Do the charges −1, −1.1 and 1.05 bind at masses 1, 2/3 and 4?

In the 3D continuum (ħ = 1), three particles with masses 1, 2/3 and 4 and charges −1, −1.1 and 1.05 have
H = p₁²/2 + 3p₂²/4 + p₃²/8 + 1.1/r₁₂ − 1.05/r₁₃ − 1.155/r₂₃.
E is the bottom of the spectrum at zero total momentum.

Final and intermediate bounds are rounded outwards (lower ones down, upper ones up), with their coefficients rounded in the safe direction and the masses around a fixed centre up. Percentages come from the printed numbers.

1. The threshold. The atom 13 has reduced mass 0.8 and energy −0.441 and the atom 23 has reduced mass 4/7 and energy −0.38115, so binding means E < −0.441. Far away, particle 2 feels −0.055/r, which guarantees some binding but not how much.

2. One exponential. Any state's mean energy bounds E from above. Put r₁₂ = x + y, r₁₃ = x + z, r₂₃ = y + z, with volume r₁₂r₁₃r₂₃ dx dy dz. For the weight exp(−αx − βy − γz), let Π = αβγ. In units of 1/Π³, the overlap (the integral of 1) is 2(α + β + γ)(αβ + αγ + βγ) − 4Π, and the integral of 1/r₁₂ is 2α²β² + (α + β + γ)Π. By parts, ψ = e^(−F) has ⟨p²⟩ = ⟨∇²F⟩/2. Between two exponentials with exponents a, b and a′, b′ at a particle, its p² gives (a + b)(a′ + b′) − (ab′ + a′b)(1 − cos θ), with θ the angle there, and the integral of 1 − cos θ₁ is 4α²(β + γ). Take ψ = exp(−11r₁₃/2 − r₂₃/2).
ψ² has (α, β, γ) = (11, 1, 12), Π = 132 and overlap 2·24·155 − 4·132 = 6912. 1/r₁₂ gives 2·11² + 3168 = 3410, 1/r₁₃ gives 2·132² + 3168 = 38016 and 1/r₂₃ gives 2·12² + 3168 = 3456.
Then p₁² gives (11/2)·38016 = 209088, p₂² gives (1/2)·3456 = 1728 and p₃² gives (11/2)·38016 + (1/2)·3456 = 210816. The kinetic energy is (1/2)·209088 + (3/4)·1728 + (1/8)·210816 = 132192 and the net attraction is −1.1·3410 + 1.05·38016 + 1.155·3456 = 40157.48.
Multiplying the exponents by λ gives ⟨H⟩ ≤ 19.125λ² − 5.80982λ. At λ ≈ 0.1519, E ≤ −5.80982²/(4·19.125) ≤ −0.44122. That is 0.050% below −0.441.

3. Two exponentials. Take ψ = φ + 0.9χ, with φ = exp(2r₁₂ − 5r₁₃ − 7r₂₃) and χ = exp(−7r₁₃ − r₂₃).
φ² has (α, β, γ) = (6, 10, 24), Π = 1440 and overlap 2·40·444 − 4·1440 = 29760. 1/r₁₂ gives 2·60² + 57600 = 64800, 1/r₁₃ gives 2·144² + 57600 = 99072 and 1/r₂₃ gives 2·240² + 57600 = 172800.
Then p₁² gives −2·64800 + 5·99072 = 365760, p₂² gives −2·64800 + 7·172800 = 1080000 and p₃² gives 5·99072 + 7·172800 = 1704960. The kinetic energy is (1/2)·365760 + (3/4)·1080000 + (1/8)·1704960 = 1206000 and the net attraction is −1.1·64800 + 1.05·99072 + 1.155·172800 = 232329.6.
φχ has (α, β, γ) = (10, 6, 20), Π = 1200 and overlap 2·36·380 − 4·1200 = 22560. 1/r₁₂ gives 2·60² + 43200 = 50400, 1/r₁₃ gives 2·200² + 43200 = 123200 and 1/r₂₃ gives 2·120² + 43200 = 72000. The three 1 − cos θ give 10400, 4320 and 25600.
Then p₁² gives 21·22560 + 14·10400 = 619360, p₂² gives 5·22560 + 2·4320 = 121440 and p₃² gives 96·22560 − 54·25600 = 783360. The kinetic energy is (1/2)·619360 + (3/4)·121440 + (1/8)·783360 = 498680 and the net attraction is −1.1·50400 + 1.05·123200 + 1.155·72000 = 157080.
χ² has (α, β, γ) = (14, 2, 16), Π = 448 and overlap 2·32·284 − 4·448 = 16384. 1/r₁₂ gives 2·28² + 14336 = 15904, 1/r₁₃ gives 2·224² + 14336 = 114688 and 1/r₂₃ gives 2·32² + 14336 = 16384.
Then p₁² gives 7·114688 = 802816, p₂² gives 16384 and p₃² gives 7·114688 + 16384 = 819200. The kinetic energy is (1/2)·802816 + (3/4)·16384 + (1/8)·819200 = 516096 and the net attraction is −1.1·15904 + 1.05·114688 + 1.155·16384 = 121851.52.
Relative to φ², the other two have the weights 1.8·(6/5)³ = 3.1104 and 0.81·(45/14)³ ≈ 26.8991436. The sums are about 540646.19 for the norm, 16639635 for the kinetic energy and 3998612.8 for the attraction.
Multiplying the exponents by λ gives ⟨H⟩ ≤ 30.7774λ² − 7.39598λ. At λ ≈ 0.1202, E ≤ −7.39598²/(4·30.7774) ≤ −0.44432.

4. Bazley's lower bound. Since p₃² = (p₁ + p₂)² = 0.4p₁² − 2p₂²/3 + (5/3)(0.6p₁ + p₂)², the kinetic energy is at least that of masses 0.910 and 3/4 around a fixed centre. Without 1.1/r₁₂ the ground state is exp(−0.9555r₁₃ − 0.86625r₂₃), at −0.5016375 − 0.500259375 = −1.001896875, and the next level is 0.37519453125 higher. The bare ground state has ⟨r₁₂⟩ = 3/1.911 + 3/1.7325 − (3·0.9555² + 7·0.9555·0.86625 + 3·0.86625²)/(2·1.82175³) ≤ 2.410, so by Cauchy–Schwarz 1.1/r₁₂ is at least 1.1/2.410 times its projector. That lifts this one state and leaves the next level where it is.
E ≥ −1.001896875 + min(1.1/2.410, 0.37519453125) ≥ −0.62671.

Result: −0.62671 ≤ E ≤ −0.44432. The system is bound by at least 0.44432 − 0.441 = 0.00332, or about 0.75% of the atom's binding energy. A large basis gives −0.44654 (uncertified), so the proof finds about 60% of the binding.
Step 3's state has ⟨1/r₁₂⟩ ≤ 0.145, ⟨1/r₁₃⟩ ≈ 0.793 and ⟨1/r₂₃⟩ ≈ 0.186. So it stays below −0.441 while the coefficient of 1/r₁₂ is under 1.1 + 0.00332/0.145 ≥ 1.122.

Second case. Three particles with masses 1, 2/3 and 4 and charges −1, −1.2 and 1.05 have
H = p₁²/2 + 3p₂²/4 + p₃²/8 + 1.2/r₁₂ − 1.05/r₁₃ − 1.26/r₂₃.

1. The threshold. The atom 13 has reduced mass 0.8 and energy −0.441 and the atom 23 has reduced mass 4/7 and energy −0.4536, so binding means E < −0.4536. Far away, particle 1 feels 0.15/r, so any binding has to come from short distances.

2. One exponential. Take ψ = exp(−r₁₃/2 − 13r₂₃/2).
ψ² has (α, β, γ) = (1, 13, 14), Π = 182 and overlap 2·28·209 − 4·182 = 10976. 1/r₁₂ gives 2·13² + 5096 = 5434, 1/r₁₃ gives 2·14² + 5096 = 5488 and 1/r₂₃ gives 2·182² + 5096 = 71344.
Then p₁² gives (1/2)·5488 = 2744, p₂² gives (13/2)·71344 = 463736 and p₃² gives (1/2)·5488 + (13/2)·71344 = 466480. The kinetic energy is (1/2)·2744 + (3/4)·463736 + (1/8)·466480 = 407484 and the net attraction is −1.2·5434 + 1.05·5488 + 1.26·71344 = 89135.04.
Multiplying the exponents by λ gives ⟨H⟩ ≤ 37.125λ² − 8.12090λ. At λ ≈ 0.1094, E ≤ −8.12090²/(4·37.125) ≤ −0.44410. That is 2.1% above −0.4536.

3. Two exponentials. Take ψ = φ + χ, with φ = exp(r₁₂ − 10r₁₃ − 3r₂₃) and χ = exp(r₁₂ − 4r₁₃ − 9r₂₃).
φ² has (α, β, γ) = (18, 4, 26), Π = 1872 and overlap 2·48·644 − 4·1872 = 54336. 1/r₁₂ gives 2·72² + 89856 = 100224, 1/r₁₃ gives 2·468² + 89856 = 527904 and 1/r₂₃ gives 2·104² + 89856 = 111488.
Then p₁² gives −100224 + 10·527904 = 5178816, p₂² gives −100224 + 3·111488 = 234240 and p₃² gives 10·527904 + 3·111488 = 5613504. The kinetic energy is (1/2)·5178816 + (3/4)·234240 + (1/8)·5613504 = 3466776 and the net attraction is −1.2·100224 + 1.05·527904 + 1.26·111488 = 574505.28.
φχ has (α, β, γ) = (12, 10, 26), Π = 3120 and overlap 2·48·692 − 4·3120 = 53952. 1/r₁₂ gives 2·120² + 149760 = 178560, 1/r₁₃ gives 2·312² + 149760 = 344448 and 1/r₂₃ gives 2·260² + 149760 = 284960. The three 1 − cos θ give 20736, 15200 and 59488.
Then p₁² gives 27·53952 + 14·20736 = 1747008, p₂² gives 16·53952 + 12·15200 = 1045632 and p₃² gives 169·53952 − 102·59488 = 3050112. The kinetic energy is (1/2)·1747008 + (3/4)·1045632 + (1/8)·3050112 = 2038992 and the net attraction is −1.2·178560 + 1.05·344448 + 1.26·284960 = 506448.
χ² has (α, β, γ) = (6, 16, 26), Π = 2496 and overlap 2·48·668 − 4·2496 = 54144. 1/r₁₂ gives 2·96² + 119808 = 138240, 1/r₁₃ gives 2·156² + 119808 = 168480 and 1/r₂₃ gives 2·416² + 119808 = 465920.
Then p₁² gives −138240 + 4·168480 = 535680, p₂² gives −138240 + 9·465920 = 4055040 and p₃² gives 4·168480 + 9·465920 = 4867200. The kinetic energy is (1/2)·535680 + (3/4)·4055040 + (1/8)·4867200 = 3917520 and the net attraction is −1.2·138240 + 1.05·168480 + 1.26·465920 = 598075.2.
Relative to φ², the other two have the weights 2·(3/5)³ = 0.432 and (3/4)³ = 27/64. The sums are about 100485.3 for the norm, 6000324 for the kinetic energy and 1045604 for the attraction.
Multiplying the exponents by λ gives ⟨H⟩ ≤ 59.7135λ² − 10.4055λ. At λ ≈ 0.08713, E ≤ −10.4055²/(4·59.7135) ≤ −0.45330.

4. Bazley's lower bound. Since p₃² = (p₁ + p₂)² = 0.094p₁² − 47p₂²/453 + (500/453)(0.906p₁ + p₂)², the kinetic energy is at least that of masses 0.978 and 0.679 around a fixed centre. Without 1.2/r₁₂ the ground state is exp(−1.0269r₁₃ − 0.85554r₂₃), at −0.5391225 − 0.5389902 = −1.0781127, and the next level is 0.40424265 higher. The bare ground state has ⟨r₁₂⟩ = 3/2.0538 + 3/1.71108 − (3·1.0269² + 7·1.0269·0.85554 + 3·0.85554²)/(2·1.88244³) ≤ 2.352, so by Cauchy–Schwarz 1.2/r₁₂ is at least 1.2/2.352 times its projector.
E ≥ −1.0781127 + min(1.2/2.352, 0.40424265) ≥ −0.67388.

Result: −0.67388 ≤ E ≤ −0.4536, the threshold itself. The trial states reach only −0.45330, so they fail to prove binding. A large basis reaches −0.45890 (uncertified).